The lowest energy per electron in the attractive Hubbard model on a two-dimensional net with triangles and four sites per cell

Spin-½ electrons move on an infinite two-dimensional lattice with sites A, B, C and D in each cell. Each cell's bonds, with the far end's cell offset in brackets, are of three types:
  α: A–B, A–D, B–D
  β: A–C, B–C, C–D
  γ: B–D(1,0), A–B(0,1), A–D(1,1)
Coordination numbers are 5 for A, B and D, and 3 for C.

  H = −Σ_bonds t T_ij + Σ_sites U d_i,

with T_ij = Σ_σ (c†_iσ c_jσ + h.c.), n_i = n_i↑ + n_i↓ and d_i = n_i↑ n_i↓. Here t = 1 and U = −1. What is the least x = x_c for which H + xN ≥ 0 at every electron number N? Then −x_c is the infimum of the energy per electron.

Bounds are rounded outwards (lower ones down, upper ones up), and Lanczos's values of Δ up. Percentages come from the printed bounds.

A lower bound on x_c. A pair of energy Δ shows that x_c ≥ −Δ/2. At wave vector k the one-electron levels solve ε⁴ − (9 + 2 cos k₁ + 2 cos k₂ + 2 cos(k₁ + k₂))ε² + (10 + 6 cos k₁ + 6 cos k₂ + 6 cos(k₁ + k₂))ε − 4 cos k₁ − 4 cos k₂ − 4 cos(k₁ + k₂) = 0. Apply 2 c†_A↑ c†_A↓ + 2 c†_B↑ c†_B↓ + c†_C↑ c†_C↓ + 2 c†_D↑ c†_D↓, summed over the cells R with phase exp(ik·R) at k = (0, 0), to the empty lattice. Lanczos's recursion from this state has the diagonal elements −1, −130/41, ≈−2.3609, ≈−3.9264, ≈−1.2181 and squared couplings 246/13, ≈9.7063, ≈10.528, ≈11.071. Numbers marked ≈ are rounded from exact fractions, which the later steps use. Two vectors give Δ = −171/82 − √(7921/6724 + 246/13) ≤ −6.5687, and further ones −7.7644, −8.3842 and −8.7048.
A larger basis has every configuration, up to translation, that H reaches in a few steps from a pair within one site. With 130 of them, the lowest Δ is about −8.521 at k = (0, 0), −8.198 at (0, π/2), −7.480 at (0, π), −8.375 at (π/3, −π/3), −7.962 at (2π/3, −2π/3), −7.179 at (2π/3, 2π/3) and −7.613 at (π, π/2). At k = (0, 0) the proved bounds are:
steps | configurations | x_c is at least
1 | 22 | 3.3731
2 | 58 | 3.9003
3 | 130 | 4.2603
4 | 214 | 4.3831
6 | 466 | 4.5147
8 | 814 | 4.5676
One electron at k = (0, 0) has energy at most −4.6457, so x_c ≥ 4.6457, which is better.

An upper bound. Spread the terms of one cell of H + xN over equivalent places in a cluster operator h, or in several (I, II, …). The whole is then a positive sum of symmetric copies of these, so if the empty state is lowest in each, it is an exact ground state. The table has the least x for which this was proved, with each type of term's total shared equally and with the shares optimized. In equal sharing, each of several clusters counts once for every symmetric copy that it has per cell. The equivalent sites are A ~ B ~ D. Sites are named by position, so B10 is site B of cell (1,0).
row | sites | bonds | equal weights | optimized | excess over 4.6457 | seconds
(a) | A00 C00; A00 B00; A00 B01 | 1β; 1α; 1γ | 5.257 | 4.887 | 5.2% | <0.1
(b) | A00 B00 C00; A00 B01 D11 | 1α 2β; 3γ | 6.173 | 4.821 | 3.8% | 0.1
(c) | A00 B00 C00 D10 | 1α 2β 1γ | 5.104 | 4.790 | 3.1% | <0.1
(d) | A00 B00 C00 D00 B01 | 3α 3β 1γ | 5.198 | 4.759 | 2.4% | 0.1
(e) | A00 B00 C00 D00 B01 D11 | 3α 3β 3γ | 5.115 | 4.739 | 2.0% | 0.2
(f) | A00 B00 C00 D00 B01 C01 D11 | 3α 4β 3γ | 5.224 | 4.733 | 1.9% | 0.9
(g) | A00 B00 C00 D00 B01 D10 D11 | 3α 3β 4γ | 5.721 | 4.725 | 1.7% | 0.9
(h) | A00 B00 C00 D00 A01 B01 C01 D01 | 6α 6β 1γ | 6.848 | 4.721 | 1.6% | 3
(i) | A00 A01 B01 C01 D01 B02 D11 D12 | 3α 3β 6γ | 6.299 | 4.715 | 1.5% | 4

Row (a), with sites numbered from 1 as listed, has bonds β 12 in I, α 12 in II and γ 12 in III. At x = 4.89, take
  h on I = −3 T_12 + 0.166 d_1 − d_2 + 1.844 n_1 + 4.89 n_2.
  h on II = −3 T_12 − 1.583(d_1 + d_2)/2 + 6.413(n_1 + n_2)/2.
  h on III = −3 T_12 − 1.583(d_1 + d_2)/2 + 6.413(n_1 + n_2)/2.
With 1, 2, … electrons the lowest levels are all positive: about 0.003, 0.005, 6.54, 12.63 on I; 0.21, 0.004, 5.83, 11.24 on II; 0.21, 0.004, 5.83, 11.24 on III. So x_c ≤ 4.89. The table's 4.887 has a separate certificate, not shown, with less rounded coefficients.

Row (b) has bonds α 12, β 13 23 in I and γ 12 13 23 in II. At x = 4.83, take
  h on I = −3 T_12 − 3(T_13 + T_23)/2 + 0.072(d_1 + d_2)/2 − d_3 + 7.907(n_1 + n_2)/2 + 4.83 n_3.
  h on II = −3(T_12 + T_13 + T_23)/3 − 3.072(d_1 + d_2 + d_3)/3 + 6.583(n_1 + n_2 + n_3)/3.
The levels are all positive: about 0.02, 0.02, 5.63, 10.58, 17.56, 24.55 on I; 0.19, 0.006, 2.85, 5.03, 7.92, 10.09 on II. So x_c ≤ 4.83. The table's 4.821 has a separate certificate.

Row (c) has bonds α 12, β 13 23, γ 24. At x = 4.79, take
  h = −3 T_12 − 0.312 T_13 − 2.688 T_23 − 3 T_24 − 0.497 d_1 − 2.091 d_2 − 0.412 d_4 − d_3 + 3.207 n_1 + 8.176 n_2 + 2.987 n_4 + 4.79 n_3.
The levels are all positive: about 0.14, 0.00009, 2.92, 5.63, 10.03, 13.86, 24.59, 34.32. So x_c ≤ 4.79.

Row (d) has bonds α 12 14 24, β 13 23 34, γ 15. At x = 4.76, take
  h = −3.718(T_12 + T_14)/2 + 0.718 T_24 − 2.705 T_13 − 0.295(T_23 + T_34)/2 − 3 T_15 − 2.252 d_1 − 0.151(d_2 + d_4)/2 − 0.597 d_5 − d_3 + 8.882 n_1 + 2.339(n_2 + n_4)/2 + 3.059 n_5 + 4.76 n_3.
The levels are all positive: about 0.08, 0.002, 0.44, 0.83, 3.22, 5.42, 9.62, 13.18, 24.23, 34.08. So x_c ≤ 4.76. The table's 4.759 has a separate certificate.

Row (i) is best, and equal weights reach only 5.104. Result: 4.6457 ≤ x_c ≤ 4.715. So no larger complex can lie more than 0.0693 per electron below the best of the trial states. The upper bound comes from row (i), by a separate certificate that is not shown.